Closed-form bounds for a 16-site piece of the square lattice in the Hubbard model

The sites, with one orbital each, lie on a square grid:

     1
 2   3   4
 5   6   7   8
 9  10      11  12
13  14      15  16

The 20 nearest-neighbour bonds are 2–3–4, 5–6–7–8, 9–10, 11–12, 13–14, 15–16, 1–3, 2–5, 3–6, 4–7, 5–9, 6–10, 8–11, 9–13, 10–14, 11–15 and 12–16. The Hamiltonian is H = −t Σ hᵢⱼ + U Σ nᵢ↑nᵢ↓, where hᵢⱼ = Σσ (c†ᵢσ cⱼσ + h.c.) hops along a bond. Here t = 1 and U = 2, so energies are in units of t.

We bracket E₀, the lowest energy of this finite lattice model with 16 electrons, from the bond graph and its spectrum. Working figures are rounded, while bounds come from interval arithmetic.

Bounds are rounded outwards (lower ones down, upper ones up), and working figures to the nearest. Gaps and percentages come from the printed bounds, and a percentage after “at least” is rounded down.

The graph is bipartite, with the nine sites 1, 2, 4, 6, 8, 9, 12, 14 and 15 on one sublattice and seven on the other, so by Lieb's theorem the ground state has spin 1. Its adjacency matrix A has two zero eigenvalues, and the others are ±x, where y = x² solves y⁷ − 20y⁶ + 145y⁵ − 478y⁴ + 731y³ − 488y² + 122y − 8 = 0. So x = 2.8694, 2.1895, 1.9761, 1.3284, 0.9282, 0.5846 and 0.3161. Dropping the repulsion gives E₀ ≥ −2Σx ≥ −20.385.

At half filling the repulsion equals Σ(nᵢ − 1)². Give each site all of its repulsion and half of each hop. Its d neighbours act as one orbital with hopping √d/2, so that star's lowest energy is 0.5 − √(0.25 + d). With one of degree 1, eight of degree 2, five of degree 3 and two of degree 4, E₀ ≥ −0.6181 − 8×1.0000 − 5×1.3028 − 2×1.5616 = −18.2553.

Langer and Mattis's bound splits H − 8 by spin, into two copies of Tσ + 0.5Σsᵢ(nᵢσ − ½), where Tσ is one spin's hopping and sᵢ = 2nᵢ,−σ − 1 = ±1 is conserved. With s the diagonal matrix of those signs, each is at least −½tr√(A² + 0.25 − 0.5(As + sA)). Changing sign on one sublattice reverses only the last term, so by concavity it can be dropped:
E₀ ≥ 8 − tr√(A² + 0.25) ≈ 8 − 2(2.9126 + 2.2459 + 2.0384 + 1.4194 + 1.0543 + 0.7693 + 0.5915) − 2×0.5 = −15.0628, and the certified bound is E₀ ≥ −15.063.

Counting closed walks avoids the eigenvalues. From tr A² = 40, Jensen's inequality gives E₀ ≥ 8 − 16√(5/2 + 0.25) ≥ −18.533. The graph has 20 bonds, 35 two-bond paths, 60 three-bond paths, 13 three-armed stars, five 4-cycles, 18 tailed 4-cycles and three 6-cycles, so tr A⁴ = 2×20 + 4×35 + 8×5 = 220 and tr A⁶ = 2×20 + 12×35 + 6×60 + 12×13 + 48×5 + 12×18 + 12×3 = 1468. The Gauss rule with these moments of y = x² has nodes at the roots of 40y² − 306y + 215, 0.7827 and 6.8673, with weights 11.4842 and 4.5158. It can only overestimate √(y + 0.25), whose fourth derivative is negative, so E₀ ≥ −15.718, which recovers 81% of the 3.470 that Jensen lost.

For upper bounds, let the two spins fill the negative levels of −A with opposite staggered potentials ±Δ. At Δ = 0.5, with ω = √(x² + Δ²), each eigenvalue ±x contributes −x²/ω to the hopping energy and Δ/ω to the total staggered moment.

x | eigenvalues | ω | x²/ω | Δ/ω
2.8694 | 2 | 2.9126 | 2.8268 | 0.1717
2.1895 | 2 | 2.2459 | 2.1345 | 0.2226
1.9761 | 2 | 2.0384 | 1.9157 | 0.2453
1.3284 | 2 | 1.4194 | 1.2432 | 0.3523
0.9282 | 2 | 1.0543 | 0.8172 | 0.4742
0.5846 | 2 | 0.7693 | 0.4442 | 0.6499
0.3161 | 2 | 0.5915 | 0.1689 | 0.8453
0.0000 | 2 | 0.5000 | 0.0000 | 1.0000

The hopping energy is −19.1010, and the moment per site is m = 0.49516. Each site's double occupancy is (1 − mᵢ²)/4, and uneven moments only lower the total, so this spin-density wave's repulsion is at most 8(1 − m²) ≈ 6.0385, and E₀ ≤ −13.062. A self-consistent unrestricted determinant reaches −13.151, with |n↑ − n↓| = 0.67 (1), 0.65 (12, 15), 0.54 (4), 0.53 (16), 0.51 (2, 14), 0.49 (9), 0.48 (13), 0.44 (10), 0.40 (11), 0.39 (8), 0.37 (6), 0.33 (5), 0.32 (7) and 0.28 (3) on the sites in brackets.

A product of singlets puts the two-electron ground state on 3–4, 5–6, 7–8, 9–13, 10–14, 11–15 and 12–16 (1 − √5 = −1.2361 each), and leaves one electron on each of sites 1 and 2. The other 13 bonds average to zero, so E₀ ≤ −8.652.

With the unrestricted determinant, −15.063 ≤ E₀ ≤ −13.151, a gap of 15% of that state's binding energy from separate sites. A matrix-product state of bond dimension 200 reaches −13.950, so at least 41% of that gap is on the upper side. Redoing the closed-form constructions at other U gives:

U | E₀ ≥ | ≤ spin-density wave | ≤ product of singlets | gap to the best of these
0.5 | −18.758 | −18.425 | −12.358 | 1.8%
1 | −17.356 | −16.505 | −10.930 | 5.2%
4 | −11.790 | −8.571 | −5.798 | 38%
8 | −7.979 | −4.783 | −3.304 | 67%
16 | −4.641 | −2.471 | −1.723 | 88%